The fourth electron miniband of a GaAs/AlGaAs superlattice with eight layers in 25.2 nm

At zero in-plane momentum, an electron's envelope u(z) has H = −(d/dz) p (d/dz) + V, with p = (38.1/m) meV nm² for a relative mass m. These model layers repeat without end:

layer | material | d (nm) | V (meV) | m
1 | Al0.4Ga0.6As | 1.5 | 330 | 0.1
2 | GaAs | 6 | 0 | 0.067
3 | Al0.4Ga0.6As | 1.5 | 330 | 0.1
4 | GaAs | 5 | 0 | 0.067
5 | Al0.2Ga0.8As | 1 | 165 | 0.084
6 | GaAs | 4 | 0 | 0.067
7 | Al0.3Ga0.7As | 1.2 | 250 | 0.092
8 | GaAs | 5 | 0 | 0.067

Enclose miniband 4 for all Bloch vectors, in meV.

All bounds are rounded outwards (lower ones down, upper ones up). Widths, gaps and percentages come from the printed bounds.

A free (Neumann) cut lets u jump, so it can only lower the levels. A hard (Dirichlet) one forces u = 0, and can only raise them. Neither leaves any dependence on the Bloch vector. Cutting all eight interfaces leaves boxes with levels V + p(jπ/d)², from j = 0 if free and j = 1 if hard. Here p ≈ 381.0, 568.7, 381.0, 568.7, 453.6, 568.7, 414.1, 568.7 and pπ²/d² ≈ 1671, 155.9, 1671, 224.5, 4477, 350.8, 2838, 224.5. Rounded outwards, the free levels start 0, 0, 0, 0, 155 and the hard ones 156, 225, 225, 351, 624.

Cutting through the middles of layers 1, 3, 5 and 7 leaves four wells.

between layers | lowest free levels ≥ | lowest hard levels ≤
1 and 3 | 46.3, 208.3 | 89.8, 364.7
3 and 5 | 38.7, 236.4 | 130.7, 530.7
5 and 7 | 39.7, 299.5 | 195.3, 793.4
7 and 1 | 47.9, 247.9 | 124.6, 507.6

Sorted, these put miniband 4 in [47.9, 195.3] and miniband 5 above 208.3, which proves a gap between them.

Each level is certified by a count. A layer's solution with end values u and w gives ⟨H − E⟩ = a(u² + w²) − 2buw, where q = √(|E − V|/p), a = pq cot qd and b = pq/sin qd (hyperbolic if E < V). Adding these forms gives an exact Schur complement, a cyclic matrix in which neighbouring interfaces couple by −b (the last by +b if u is antiperiodic). So the levels below E number Σ ⌊qd/π⌋, over layers with E > V, plus that matrix's negative pivots (Wittrick–Williams).

By Floquet theory the bottom of miniband 4 is the fourth antiperiodic level. At E = 129, with p and q unrounded in the later columns:

layer | E − V | q | qd | a | b
1 | −201 | 0.7263 | 1.089 | 347.35 | 209.93
2 | 129 | 0.4763 | 2.858 | −928.37 | 967.07
3 | −201 | 0.7263 | 1.089 | 347.35 | 209.93
4 | 129 | 0.4763 | 2.381 | −284.88 | 393.08
5 | −36 | 0.2817 | 0.282 | 465.51 | 447.63
6 | 129 | 0.4763 | 1.905 | −94.09 | 286.72
7 | −121 | 0.5405 | 0.649 | 392.20 | 322.05
8 | 129 | 0.4763 | 2.381 | −284.88 | 393.08

From the interface before layer 1, the diagonal is 62.47, −581.02, −581.02, 62.47, 180.63, 371.42, 298.11, 107.32 and the corner entry 393.08. These rounded entries have pivots 62.5, −1286, 146, −240, 826, 129, −340, 32.3, of the same signs as the exact ones, so the count is 0 + 3 = 3 and the bottom is above 129.

The top of miniband 4 is the fourth periodic level. At E = 138.8:

layer | E − V | q | qd | a | b
1 | −191.2 | 0.7084 | 1.063 | 343.10 | 211.82
2 | 138.8 | 0.4940 | 2.964 | −1567.92 | 1592.89
3 | −191.2 | 0.7084 | 1.063 | 343.10 | 211.82
4 | 138.8 | 0.4940 | 2.470 | −353.63 | 451.65
5 | −26.2 | 0.2403 | 0.240 | 462.27 | 449.23
6 | 138.8 | 0.4940 | 1.976 | −120.57 | 305.72
7 | −111.2 | 0.5182 | 0.622 | 388.48 | 323.83
8 | 138.8 | 0.4940 | 2.470 | −353.63 | 451.65

From the interface before layer 1, the diagonal is −10.53, −1224.82, −1224.82, −10.53, 108.64, 341.70, 267.91, 34.85 and the corner entry −451.65. These rounded entries have pivots −10.5, 3036, −2061, 11.2, −18032, 353, 3.1, −640, of the same signs as the exact ones, so the count is 0 + 4 = 4 and the top is below 138.8.

Bisecting on the same count gives the levels for each choice of cut:

cut at | bottom ≥ | top ≤ | excess over the last row's width | time
every interface | 0 | 351 | 3504% | –
every barrier | 47.9 | 195.3 | 1413% | 0.7 s
middle of layer 1 only | 127.6 | 141.1 | 39% | 0.1 s on average
middle of layer 2 only | 89 | 236 | 1409% | –
middle of layer 3 only | 124.7 | 143.6 | 94% | –
middle of layer 4 only | 96 | 235 | 1327% | –
middle of layer 5 only | 97.3 | 152.4 | 466% | –
middle of layer 6 only | 128 | 236 | 1009% | –
middle of layer 7 only | 106.4 | 149.1 | 338% | –
middle of layer 8 only | 94 | 235 | 1348% | –
no cut | 129.03 | 138.77 | – | 88 ms

The free cut in layer 5 loses about 32 at the bottom. Adding γu² just after it and subtracting γu² just before it changes nothing in the uncut crystal, but makes the bound 121.41 at γ = 370, 129.03 at γ = 740 and 121.45 at γ = 1500 meV nm. These γ are chosen from the uncut crystal's edge state, as about half, once and twice its p(du/dz)/u ≈ 738 there.

With no cut, the bottom is also at most 129.04 and the top at least 138.76, so the width lies in [9.72, 9.74]. Miniband 3 ends in [89.50, 89.51], so the gap below lies in [39.52, 39.54]. Miniband 5 starts in [235.74, 235.75], so the gap above lies in [96.97, 96.99].